The critical coupling of a finite-range well in three dimensions

A particle in three dimensions has H = p² − λv, with ħ = 1, v = 1/r − 1 for r < 1 and v = 0 beyond. Enclose the coupling λ₁ above which it has a negative level.

Bounds are rounded outwards (lower ones down, upper ones up), and β is rounded up. Gaps and percentages come from the rounded numbers as printed.

The lowest state f is radial. Here ∇²f = f″ + 2f′/r, with weight r². At zero energy f ∝ 1/r outside, so f′(1) = −f(1). Let G invert f ↦ −∇²f; here Grⁿ = (n + 3 − rⁿ⁺²)/((n + 2)(n + 3)). Then 1/λ₁ is the top eigenvalue of the positive Birman–Schwinger operator K = Gv. The trace of K is (Gv)(0) = 1 − 1/2 = 1/2, so λ₁ ≥ 2.

For f > 0 and g = Kf, −∇²g = vf, so Barta's inequality and the Rayleigh quotient of g give inf f/g ≤ λ₁ ≤ ∫vfg/∫vg². Integrals use ∫rⁿ = 1/(n + 3) with the weight.

With f = 3 − r², vf = 3/r − 3 − r + r² and g = (1/60)h, where h = 85 − 90r + 30r² + 5r³ − 3r⁴.
  (85 − 90r + 30r² + 5r³ − 3r⁴)(f/g − 36/17) = 3240r/17 − 2100r²/17 − 180r³/17 + 108r⁴/17 = (108/17)r²(r − 5/6)² + r(3240/17 − 2175r/17) ≥ 0
  ∫vfh = 255/2 − 175 + 275/4 + 20 − 24 + 34/7 + 1 − 1/3 = 1913/84
  ∫vh² = 7225/2 − 22525/3 + 7125 − 3550 + 2020/3 + 1350/7 − 995/8 + 125/9 + 39/10 − 9/11 = 12140053/27720
So λ₁ ≥ 36/17 > 2.117 and λ₁ ≤ 60·(1913/84)/(12140053/27720) < 3.121.

By the trace, K's other eigenvalues are at most 1/2 − 12140053/37877400 ≤ 0.18 = β. This f has ∫vf² = 9/2 − 3 − 3/2 + 6/5 + 1/6 − 1/7 = 257/210, and Temple's inequality for K gives λ₁ ≥ (∫vfg − β∫vf²)/(∫vg² − β∫vfg) = (1913/5040 − 0.18·(257/210))/(12140053/99792000 − 0.18·(1913/5040)) > 2.986.

So 2.986 ≤ λ₁ ≤ 3.121, a gap of 4.4% of λ₁ itself. Numerically (uncertified) λ₁ ≈ 3.0942. On the same scale the lower bounds 2.000, 2.117 and 2.986 miss it by 35%, 32% and 3.5%, and the upper by 0.87%.